Ising star of six spins with a mode that stretches one bond and shortens another

With Pauli matrices X, Y, Z, and no cut-off on the quanta, whose energy is the unit,
H = h + a†a + gV(a + a†), g = 0.6,
h = X₁ + X₂ + X₃ + X₄ + X₅ + X₆ − 0.25(Z₁Z₂ + Z₁Z₃ + Z₁Z₄ + Z₁Z₅ + Z₁Z₆),
V = Z₁Z₄ − Z₁Z₆.
Enclose the lowest energy E.

Bounds are rounded outwards (lower ones down, upper ones up). Gaps come from the printed numbers.

h has the lowest level −6.079. With |A|² = A†A, dropping |a + gV|² leaves h − 0.36V² ≥ −6.911, where
V² = 2 − 2Z₄Z₆.
The bound ignores the commutators
C = [h, V] = −2i(Y₁Z₄ + Z₁Y₄ − Y₁Z₆ − Z₁Y₆),
D = [V, C] = −8X₁ − 4(X₄ + X₆) + 8X₁Z₄Z₆,
C†C = 16 + 8(X₁X₄ + X₁X₆ − Y₄Y₆ − Z₄Z₆).

Eigenstates have ⟨[H, Va]⟩ = ⟨(C − V)a − gV²⟩ = 0. Adding cg times this and its adjoint turns the square into |a + g(1 − c)V − gcC|², and leaves h − g²[(1 + c²)V² − c(1 − c)D + c²C†C]. Its lowest level, a lower bound on E for any c, is at least −6.638 at c = 0.05, −6.461 at 0.1, −6.380 at 0.15, −6.394 at 0.2 and −6.502 at 0.25 (near the best of eleven values tried, 10 ms in all). For c = 0.15 the operator is
h − 0.3681V² + 0.0459D − 0.0081C†C = −0.8658 + 0.6328X₁ + X₂ + X₃ + X₅ + 0.8164(X₄ + X₆) − 0.25(Z₁Z₂ + Z₁Z₃ + Z₁Z₄ + Z₁Z₅ + Z₁Z₆) − 0.0648(X₁X₄ + X₁X₆ − Y₄Y₆) + 0.801Z₄Z₆ + 0.3672X₁Z₄Z₆.

The adiabatic bound works with the coordinate q = (a + a†)/2 instead. The zero-point energy of an oscillator of frequency κ gives a†a ≥ (1 − κ²)q² − (1 − κ)/2, and what is left can be minimized at each q. The lowest level of h + 1.2qV is concave in q, so it lies above its chords, and its slope is at most 2.4 in size. At q = 0, ±0.2, …, ±1.4 it is at least −6.08, −6.108, −6.194, −6.336, −6.533, −6.781, −7.074, −7.403. With κ = 0.55 the worst piece is −4.043 − 2.4q + 0.6975q² − 0.225, at q ≈ 1.720, so E ≥ −6.333. A finer and wider grid gives −6.312 at κ = 0.55, and a coherent state at q = 0 gives E ≤ −6.079.

Ritz gives −6.222 with 1 quantum, −6.252 with 2, −6.26299 with 4 and −6.2634934 with 8. From below, E ≥ x if every 64×64 pivot Fₙ = h + n − x − (n + 1)g²VFₙ₊₁⁻¹V is positive, where a completed square shows Fₙ ≥ n/2 for large n. With that and Ritz at 19 quanta, E is in [−6.2634937, −6.2634936] (70 ms). Relative to the shift from h's level (≈ 0.184) the gaps are 352% (square), 63% (commutator) and 26% (adiabatic).

uncertified means | h | V² | D | C†C
lowest level at c = 0 | −5.96 | 2.65 | 17.87 | 30.65
at c = 0.15 | −6.03 | 2.38 | 16.93 | 31.00
Ritz state, with ⟨a†a⟩ ≈ 0.11 | −5.87 | 2.25 | 14.82 | 31.28

As g varies, with the lower bounds on the left:
g | square | commutator (c) | adiabatic (κ) | E | coherent state
0.15 | −6.124 | −6.096 (0.15) | −6.095 (0.97) | [−6.089, −6.088] | −6.079
0.3 | −6.263 | −6.147 (0.15) | −6.130 (0.9) | [−6.117, −6.116] | −6.079
0.45 | −6.516 | −6.237 (0.15) | −6.205 (0.75) | [−6.170, −6.169] | −6.079
0.6 | −6.911 | −6.380 (0.15) | −6.312 (0.55) | [−6.264, −6.263] | −6.079
0.9 | −8.249 | −7.148 (0.1) | −7.301 (0.1) | [−6.927, −6.926] | −6.823
1.2 | −10.437 | −9.292 (0.05) | −9.589 (0.05) | [−9.115, −9.114] | −9.097